A static Holstein distortion of the spinless t–V model on the square tube at n = 1/2

Spinless fermions move on an infinite one-dimensional lattice with sites A, B, C, D, E, F, G and L in each cell. Each cell's bonds, with the far end's cell offset in brackets, are of two types:
  α (legs): A–E, B–F, C–G, D–L, E–A(1), F–B(1), G–C(1), L–D(1)
  β (rungs): A–B, A–D, B–C, C–D, E–F, E–L, F–G, G–L
Each site has four bonds.

  H = Σ_bonds [−t T_ij + V q_i q_j],

with T_ij = c†_i c_j + h.c. and q_i = n_i − ½. Here t = 1 and V = −0.5. There are n = 1/2 fermions per site, or 4 per cell, and e is the ground-state energy per site. A static distortion adds u n_i to H on A, B, C and D, and subtracts it on E, F, G and L, at an elastic cost Ku² per site, with |u| ≤ 4. For which K does the minimum of Φ = e(u) + Ku² provably lie at u ≠ 0, and where?

Bounds on e, Φ and |u| are rounded outwards (lower ones down, upper ones up), and the limits on K down. Gaps come from the printed numbers.

Lower bounds come from Anderson's argument. In a symmetry-averaged state equivalent terms have equal means, so one cell of H − μ Σ q_i has the same mean as any cluster operator h with the same total coefficient for each type of term. That mean is at least the lowest level of h over all particle numbers. All sites are equivalent. At u ≠ 0 only the symmetries that keep the distortion count, so some types split. The coefficients are optimized on the sites A0 B0 E0 F0 G0 B1, and then on A0 B0 C0 D0 E0 F0 G0 L0 A1 B1 C1 D1 E1, in 2 s a point. Sites are named by position, so B1 is site B of cell 1. Upper bounds are from matrix-product states of bond dimension up to 56. The gap between the two is given relative to the energy 0.779 that the undistorted trial state gains over uncorrelated sites, filled at random. At u = 0 these have energy 0.

At u = 0, with sites numbered from 1 as listed, the coefficients on six sites round to
  h = −0.21 T_13 − 3.85 T_24 − 3.94 T_46 − 0.21 T_12 − 3.85 T_34 − 3.94 T_45 − 0.32 q_1 q_3 − 1.44 q_2 q_4 − 2.24 q_4 q_6 − 0.33 q_1 q_2 − 1.44 q_3 q_4 − 2.23 q_4 q_5.
With 0, 1, 2, … fermions the lowest levels are about −2.00, −7.571, −7.571, −7.539, −7.571, −7.571, −2.00. The proved minimum gives e ≥ −7.5711/8 ≥ −0.947.

At u = 2, the coefficients on six sites, at μ = 0.38, round to
  h = −1.89 T_13 − 3.98 T_24 − 2.13 T_46 − 4 T_12 − 3.57 T_34 − 0.43 T_45 + 0.02 q_1 q_3 − 1.76 q_2 q_4 − 2.26 q_4 q_6 − 2 q_1 q_2 − 1.06 q_3 q_4 − 0.94 q_4 q_5 + 2.5 q_1 + 3.09 q_2 + 0.89 q_6 − 2.12 q_3 − 7.71 q_4 + 0.31 q_5.
The levels are about −0.48, −9.06, −10.414, −10.422, −10.429, −9.83, −3.52. The proved minimum gives e ≥ −10.4292/8 ≥ −1.304. A separate certificate, not shown, has less rounded coefficients, and its own minimum over all particle numbers gives −1.303.

The table's other lower bounds, including all those on 13 sites, come from separate certificates that are not shown. Unless stated otherwise, what follows uses the better lower bound in each row.
u | lower bound, 6 sites | lower bound, 13 sites | upper bound | gap
0 | −0.947 | −0.822 | −0.779 | 5.5%
0.25 | −0.961 | −0.833 | – | –
0.5 | −0.975 | −0.861 | −0.813 | 6.2%
1 | −1.032 | −0.948 | −0.900 | 6.2%
1.5 | −1.145 | −1.078 | −1.025 | 6.8%
2 | −1.303 | −1.250 | −1.199 | 6.5%
2.5 | −1.492 | −1.453 | −1.417 | 4.6%
3 | −1.699 | −1.670 | −1.644 | 3.3%
4 | −2.145 | −2.128 | – | –

The lattice distorts if some trial state has Φ below the lower bound at u = 0:
  u = 0.5: −0.813 is too high
  u = 1: (−0.822 + 0.900)/1² proves it for K < 0.078
  u = 1.5: (−0.822 + 1.025)/1.5² proves it for K < 0.090
  u = 2: (−0.822 + 1.199)/2² proves it for K < 0.094
  u = 2.5: (−0.822 + 1.417)/2.5² proves it for K < 0.095
  u = 3: (−0.822 + 1.644)/3² proves it for K < 0.091
So u ≠ 0 for every K < 0.095. The bound from six sites would reach K < 0.077. If the trial energy at u = 0 were exact, the limit would be 0.136.

A symmetry reverses u, and e is concave in u since H is linear in it. So between grid points e lies above the chords of the lower bounds. At K = 0.076 the best trial state has Φ ≤ −1.644 + 0.076 × 3² ≤ −0.960.
range of u | slope of the chord | Φ is at least | verdict
0 to 0.25 | −0.044 | −0.829 | excluded
0.25 to 0.5 | −0.112 | −0.842 | excluded
0.5 to 1 | −0.174 | −0.872 | excluded
1 to 1.5 | −0.26 | −0.907 | excluded
1.5 to 2 | −0.344 | −0.946 | excluded
2 to 2.5 | −0.406 | −0.978 | possible
2.5 to 3 | −0.434 | −0.988 | possible
3 to 4 | −0.458 | −0.987 | possible
Solving for the crossings, and rounding outwards, leaves 2.15 ≤ |u| ≤ 3.6.

At K = 0.052, u = 3 gives Φ ≤ −1.176, which leaves 2.8 ≤ |u| ≤ 4. At K = 0.2, u = 0 gives Φ ≤ −0.779, which leaves |u| ≤ 0.85. At K = 0.5, u = 0 gives Φ ≤ −0.779, which leaves |u| ≤ 0.37.